Weighted clusters for the spin-1/2 Heisenberg model on a partly diamond-decorated Cairo pentagonal lattice, J = (1, 0.8, 0.5)

Spins 1/2 sit on the infinite Cairo pentagonal lattice with each bond of one kind replaced by a bonded pair of sites, each joined to both its ends. Its 2D cell has ten sites (A1, A2, B1 to B4, C1 to C4), and B3(0,−1) is B3 shifted by (0,−1) cells. Each cell's 18 bonds form three symmetry classes:
class 1, J₁ = 1: A1–B1, A1–B2, A1–B3(0,−1), A1–B4(−1,0), A2–B1, A2–B2(1,0), A2–B3, A2–B4(0,1) (original bonds, making a connected net)
class 2, J₂ = 0.8: B1–C1, B1–C2, B2–C3, B2–C4, B3–C3, B3–C4, B4–C1, B4–C2 (making squares)
class 3, J₃ = 0.5: C1–C2, C3–C4 (making dimers)
H = Σ J Sᵢ·Sⱼ counts each bond once, with ħ = 1. Bound the ground-state energy per site, e.

Bounds are rounded outwards (lower ones down, upper ones up). Unless stated otherwise, gaps and percentages come from the printed numbers.

Let c₁, c₂, c₃ be the means of ⟨S·S⟩ over each class. Then e = 0.8 c₁ + 0.64 c₂ + 0.1 c₃. Adding angular momenta shows 4c₁ ≥ −3/2 on a four-arm star (A1, B1, B2, B3(0,−1), B4(−1,0)), 2c₁ + 2c₂ ≥ −3/2 on a four-arm star (B1, A1, A2, C1, C2) and 2c₂ + c₃ ≥ −3/4 on a triangle (B4, C1, C2). Multiplying by 0.09, 0.22 and 0.1 and summing gives e ≥ −0.5400.

Any state bounds e from above. These repeat a unit along the given cell vectors, perhaps with commuting or disjoint gates on top, so that interval arithmetic can evaluate them on the infinite lattice.
optimized unit | repeated by | e ≤
ten unentangled spins | (1,0) (0,1) | −0.335 + 10⁻⁶
ten spins with 18 commuting gates exp(−iθSᶻSᶻ), one a bond, in local axes | (1,0) (0,1) | −0.4510
one 10-site cluster | (1,0) (0,1) | −0.4270
one 10-site cluster joined by two 4-site gates | (1,0) (0,1) | −0.4581

For Anderson's cluster bound, spread one cell's total couplings, 8 for c₁, 6.4 for c₂ and 1 for c₃, over the matching terms in a cluster, to make an operator W. Averaged over its symmetry copies, ⟨W⟩ = 10e in the ground state, so e ≥ λ/10 for its lowest eigenvalue λ. The weights can be tuned, and other terms added with weights that cancel over equivalent places, since neither changes that average. These are six of 50 clusters tried with tuned weights, each the best trade-off of bound and simplicity in its size range, except V, picked as a weaker contrast:
I, B1 with its four neighbours: B1, C1, C2, A1, A2
II, a class-3 bond with its two neighbours and four further sites: C1, C2, B1, B4, A1, A2, A1(1,0), A2(0,−1)
III, a hexagon with four of its nine neighbours and one further site: A1, B1, A2, B3, C3, B2, C4, C2, A1(0,1), A2(−1,0), B4(−1,1)
IV, a hexagon with five of its nine neighbours and one further site: A1, B1, A2, B3, C3, B2, C4, C2, C1, A1(0,1), A2(−1,0), B4(−1,1)
V, A1 with its four neighbours and eight further sites: A1, B1, B2, B3(0,−1), B4(−1,0), C1, C2, C3, C4, C1(−1,0), C2(−1,0), C3(0,−1), C4(0,−1)
VI, B1 with its four neighbours and ten further sites: B1, C1, C2, B4, A1, A2, B2, B3, B4(−1,0), B4(0,1), C3, C4, A1(0,1), A2(−1,0), B4(−1,1)

The table has certified lower bounds on e, with the number of free weights in brackets. The gap is from a row's best bound to the best trial state's energy, relative to that energy's magnitude, 0.4581.
cluster | sites | bonds by class | equal weights | tuned weights | added pair terms | added four-site terms | gap | seconds
I | 5 | 2+2+1 | −0.5178 | none free | none free | none free | 13% | <0.1
II | 8 | 4+4+1 | −0.5126 | none free | −0.5031 (1) | none free | 9.8% | 0.2
III | 11 | 8+5+1 | −0.5342 | −0.5064 (5) | −0.5018 (17) | not run | 9.5% | 0.3
IV | 12 | 8+6+2 | −0.5177 | −0.5007 (5) | −0.4973 (13) | −0.4969 (121) | 8.5% | 4
V | 13 | 4+8+4 | −0.5111 | none free | none free | none free | 12% | 0.2
VI | 15 | 10+8+2 | −0.5550 | −0.4981 (7) | −0.4867 (22) | not run | 6.2% | 14
On VI, tuned weights close 59% of the gap from −0.5550 and added pair terms 12%. The 12 sites of IV beat the 13 of V by 0.0142.

Number the sites of IV from 1 to 12. Each row's terms share its weight evenly.
for | terms | equal weight | mean in a ground state of that W | tuned weight
c₁ | 1–2, 2–3 | 2 | −0.330 | 3
c₁ | 1–6, 3–4 | 2 | −0.338 | 2.7
c₁ | 4–10, 6–11 | 2 | −0.309 | 2.1
c₁ | 10–12, 11–12 | 2 | −0.478 | 0.2
c₂ | 2–8, 2–9 | 32/15 | −0.402 | 2.2
c₂ | 4–5, 4–7, 5–6, 6–7 | 64/15 | −0.389 | 4.2
c₃ | 5–7 | 0.5 | 0.250 | 0.6
c₃ | 8–9 | 0.5 | 0.250 | 0.4
Equal weights let c₁ be −0.478 on 10–12 but −0.309 on the equivalent 4–10. Tuning gives these two terms the weights 0.10 and 1.1, and both means become −0.374 in a mixture of the tuned W's lowest states. For total Sᶻ = 0, 1, 2, 3, 4, W's lowest levels are −5.0068, −5.0068, −5.0068, −4.8930, −2.6590, and no other sector goes below the least of them. With these rounded weights, interval Cholesky factorization proves W ≥ −5.0068, so e ≥ −0.5007.

That optimum still tells apart operators that the lattice makes equivalent. Added terms equalize the sets (a), (b) and (c) in turn, each the best of up to four tried, using five of the eight further free weights.
set | added terms | mean just before its turn | weight
(a) | S·S on 2–4, 2–6 | 0.166 | −0.6
(a) | S·S on 4–12, 6–12 | 0.214 | 0.6
(b) | S·S on 1–3 | 0.220 | 1
(b) | S·S on 1–11, 3–10 | 0.220 | −0.3
(b) | S·S on 10–11 | 0.213 | −0.7
(c) | S·S on 1–5, 1–7, 3–5, 3–7 | 0.222 | −1.8
(c) | S·S on 1–8, 1–9, 3–8, 3–9 | 0.228 | 1.6
(c) | S·S on 5–10, 5–11, 7–10, 7–11 | 0.225 | 0.2
The eight earlier weights are now 3.9, 1.7, 2, 0.4, 3.1, 3.3, 0.9, 0.1. With this rounding, W ≥ −4.9829, so e ≥ −0.4983, a gain of 0.0024. With unrounded weights, the three steps bring 74%, 7% and 19% of the gain. The table's −0.4973 comes from a separate certificate, with all 13 free weights tuned to seven decimals.

The best lower bound is the table's entry for VI with added pair terms, whose certificate isn't printed. So −0.4867 ≤ e ≤ −0.4581, which is 0.1231 to 0.1517 below the unentangled state's −0.335. Diagonalizing 20 sites with periods (1,1) (1,−1) gives an uncertified −0.4763.
uncertified mean | optimum of cluster VI | best trial state | difference × coefficient in e
c₁ | −0.3471 | −0.3102 | 0.0295
c₂ | −0.3656 | −0.3650 | 0.0004
c₃ | 0.2500 | 0.2364 | −0.0014
The last column adds up to 0.0285, which differs from cluster VI's gap of 0.0286 owing to rounding.

Retuning cluster IV, without added terms, at other values of J₂ gives these bounds, beside its uncertified means:
J₂ | e ≥ | c₁ | c₂ | c₃
0.2 | −0.4402 | −0.46 | 0.00 | −0.75
0.4 | −0.4402 | −0.46 | 0.00 | −0.75
0.6 | −0.4464 | −0.40 | −0.32 | 0.25
1 | −0.5592 | −0.35 | −0.38 | 0.25
1.2 | −0.6207 | −0.34 | −0.39 | 0.25
1.6 | −0.7506 | −0.30 | −0.42 | 0.25
Used as a trial state at another J₂, the original ground state has energy e + (0.8 c₂)(J₂ − 0.8), which can't be below that row's bound. Since e ≤ −0.4581, J₂ = 1.6 gives c₂ ≥ (−0.7506 + 0.4581)/0.64 ≥ −0.458 and J₂ = 0.6 gives c₂ ≤ (−0.4464 + 0.4581)/(−0.16) ≤ −0.073.